Order of two Bloch levels at X in a face-centred cubic lattice with space group F432

A particle in the infinite continuum has H = −∇² + V, with

V = 10 C₁ + 6 C₂
C₁ = cos 3x cos y cos z + cyclic
C₂ = sin 5x sin 3y sin z − sin 5x sin y sin 3z + cyclic

Lengths are in units of a/2π and energies of (2πħ/a)²/2m, for a cube of side a. Reciprocal vectors G = (h, j, l) have integer entries that are all even or all odd, and |G|² = h² + j² + l².

At Bloch vector k = (1, 0, 0), sector A is even under (x, y, z) → (x, z, −y), and odd under (−x, −y, z). Sector B is even under (−x, −y, z) and (−x, −z, −y). Bound their lowest levels, E_A and E_B, and Δ = E_B − E_A. “+ cyclic” adds the two images, under x → y → z → x, of all the terms before it in its sum.

Bounds are rounded outwards (lower ones down, upper ones up), and each term in a sum's upper bound is rounded up. Percentages, and bounds on Δ for this V, come from the printed numbers.

Term by term V ≥ −(10×3 + 6×6) = −66, and subdividing the cell proves V ≥ v = −30.1.

Sector A has symmetrized waves of kinetic energy 1, 5, 6, …, of which ten are needed.

function | kinetic energy t | mean square
f₁ = sin x | 1 | 1/2
f₂ = sin 2x cos y cos z | 6 | 1/8
f₃ = sin 2x cos 3y cos z + sin 2x cos y cos 3z | 14 | 1/4
f₄ = sin 4x cos y cos z | 18 | 1/8
f₅ = cos 4x sin 3y sin z − cos 4x sin y sin 3z | 26 | 1/4
f₆ = cos 2x sin 5y sin z − cos 2x sin y sin 5z | 30 | 1/4
f₇ = sin 5y sin 3z − sin 3y sin 5z | 34 | 1/2
f₈ = cos 2x sin 5y sin 3z − cos 2x sin 3y sin 5z | 38 | 1/4
f₉ = cos 4x sin 5y sin z − cos 4x sin y sin 5z | 42 | 1/4
f₁₀ = cos 6x sin 3y sin z − cos 6x sin y sin 3z | 46 | 1/4

C₁f₁ = −(1/2) f₂ + (1/2) f₃ + (1/2) f₄
C₂f₁ = (1/2) f₅ − (1/2) f₆ + (1/2) f₇ − (1/2) f₈ + (1/2) f₉ − (1/2) f₁₀
Vf₁ = −5 f₂ + 5 f₃ + 5 f₄ + 3 f₅ − 3 f₆ + 3 f₇ − 3 f₈ + 3 f₉ − 3 f₁₀

So f₁ has energy θ = 1, and squared couplings (after normalization) w₂ = 5²/4 = 6.25, w₃ = 5²/2 = 12.5, w₄ = 5²/4 = 6.25, w₅ = 3²/2 = 4.5, w₆ = 3²/2 = 4.5, w₇ = 3² = 9, w₈ = 3²/2 = 4.5, w₉ = 3²/2 = 4.5 and w₁₀ = 3²/2 = 4.5. W = V − v is nonnegative with mean 30.1 in f₁, so Cauchy–Schwarz gives W ≥ |Wf₁⟩⟨Wf₁|/⟨f₁, Wf₁⟩ (Aronszajn). This rank-one term lifts the lowest level of −∇² + v from −29.1 to at least E, for any E between that and the next level, −25.1, at which Σ w/(t + v − E) ≤ 30.1²/(E + 29.1) − 30.1. At E = −25.11 the left side is 6.25/1.01 + 12.5/9.01 + 6.25/13.01 + 4.5/21.01 + 4.5/25.01 + 9/29.01 + 4.5/33.01 + 4.5/37.01 + 4.5/41.01 ≤ 6.189 + 1.388 + 0.481 + 0.215 + 0.180 + 0.311 + 0.137 + 0.122 + 0.110 = 9.133 and the right is at least 196.97, so E_A ≥ −25.11. V averages 0 in f₂, so f₁ + u f₂ has energy (1 − 2.5 u + 1.5 u²)/(1 + 0.25 u²), and u = 0.83 gives E_A ≤ −0.03.

Sector B starts at t = 1, 2, 5, …, of which ten are needed.

function | t | mean square
g₁ = cos x | 1 | 1/2
g₂ = cos 2x cos y cos z | 6 | 1/8
g₃ = cos 3y cos z + cos y cos 3z | 10 | 1/2
g₄ = cos 2x cos 3y cos z + cos 2x cos y cos 3z | 14 | 1/4
g₅ = cos 4x cos y cos z | 18 | 1/8
g₆ = sin 4x sin 3y sin z − sin 4x sin y sin 3z | 26 | 1/4
g₇ = sin 2x sin 5y sin z − sin 2x sin y sin 5z | 30 | 1/4
g₈ = sin 2x sin 5y sin 3z − sin 2x sin 3y sin 5z | 38 | 1/4
g₉ = sin 4x sin 5y sin z − sin 4x sin y sin 5z | 42 | 1/4
g₁₀ = sin 6x sin 3y sin z − sin 6x sin y sin 3z | 46 | 1/4

C₁g₁ = (1/2) g₂ + (1/2) g₃ + (1/2) g₄ + (1/2) g₅
C₂g₁ = (1/2) g₆ − (1/2) g₇ + (1/2) g₈ − (1/2) g₉ + (1/2) g₁₀
Vg₁ = 5 g₂ + 5 g₃ + 5 g₄ + 5 g₅ + 3 g₆ − 3 g₇ + 3 g₈ − 3 g₉ + 3 g₁₀

Here θ = 1, and w₂ = 5²/4 = 6.25, w₃ = 5² = 25, w₄ = 5²/2 = 12.5, w₅ = 5²/4 = 6.25, w₆ = 3²/2 = 4.5, w₇ = 3²/2 = 4.5, w₈ = 3²/2 = 4.5, w₉ = 3²/2 = 4.5 and w₁₀ = 3²/2 = 4.5. Now W has mean 30.1, and E = −28.11 lies between −29.1 and −28.1. The sum is 6.25/4.01 + 25/8.01 + 12.5/12.01 + 6.25/16.01 + 4.5/24.01 + 4.5/28.01 + 4.5/36.01 + 4.5/40.01 + 4.5/44.01 ≤ 1.559 + 3.122 + 1.041 + 0.391 + 0.188 + 0.161 + 0.125 + 0.113 + 0.103 = 6.803, against 30.1²/0.99 − 30.1 ≥ 885.061, so E_B ≥ −28.11. V averages 0 in g₃, so g₁ + u g₃ has energy (1 + 10 u + 10 u²)/(1 + u²), and u = −0.45 gives E_B ≤ −1.22.

So far −28.08 ≤ Δ ≤ 23.89, which leaves the order open. Now let P project on a sector's n functions of least kinetic energy, listed above or not. Ritz's upper bound ignores the rest. Schur's lower bound keeps the couplings to them, but lowers V to −30.1 among them. Aronszajn's lowers W = V + 30.1 ≥ 0 to WP(PWP)⁻¹PW, and also bounds the second level, which Temple's inequality needs.

sector | n | Ritz (upper) | Schur | Aronszajn | Temple | (upper − best lower)/splitting | time
A | 1 | 1.00 | −25.11 | −25.11 | no bound | 330% | 5 ms
A | 3 | −0.03 | −21.18 | −21.11 | no bound | 266% | 7 ms
A | 7 | −0.13 | −17.58 | −16.52 | no bound | 207% | 8 ms
A | 17 | −1.26 | −7.20 | −5.80 | no bound | 57% | 8 ms
A | 39 | −1.94 | −2.39 | −2.37 | −5.48 | 5.4% | 15 ms
A | 88 | −2.118 | −2.137 | −2.137 | −2.474 | 0.24% | 46 ms
A | 199 | −2.13053 | −2.13140 | −2.13139 | −2.16043 | 0.011% | 0.2 s
B | 1 | 1.00 | −28.11 | −28.11 | no bound | 368% | 3 ms
B | 3 | −0.34 | −25.66 | −24.18 | no bound | 301% | 5 ms
B | 7 | −4.61 | −20.10 | −17.82 | no bound | 167% | 5 ms
B | 16 | −8.26 | −13.59 | −12.07 | −108.34 | 48% | 8 ms
B | 39 | −9.80 | −10.25 | −10.16 | −11.45 | 4.5% | 17 ms
B | 86 | −10.033 | −10.048 | −10.047 | −10.141 | 0.18% | 47 ms
B | 191 | −10.043584 | −10.043659 | −10.043655 | −10.044686 | 0.00090% | 0.2 s

Hence −7.913125 ≤ Δ ≤ −7.912194, and B is lower. Among all the levels at this k (uncertified), E_B is band 1.

First-order perturbation theory gives Δ = 0, missing the splitting. Second order gives 1 − 6.25/5 − 12.5/13 − 6.25/17 − 4.5/25 − 4.5/29 − 9/33 − 4.5/37 − 4.5/41 − 4.5/45 ≈ −2.518 for A, which is provably too low, by about 4.9% of |Δ|. For B it gives 1 − 6.25/5 − 25/9 − 12.5/13 − 6.25/17 − 4.5/25 − 4.5/29 − 4.5/37 − 4.5/41 − 4.5/45 ≈ −5.024, which is provably too high, by about 63% of |Δ|.

By Hellmann–Feynman, ⟨C⟩ is a level's slope in that term's amplitude. Every term has mean 0 in f₁ and g₁. The means in the converged states are uncertified, and the last column is proved.

term | mean in state A | in state B | Δ without the term
C₁ | −0.39 | −1.87 | [0.222, 0.224]
C₂ | −0.29 | −0.0002 | [−8.73, −8.72]

Removing C₁ reverses the order.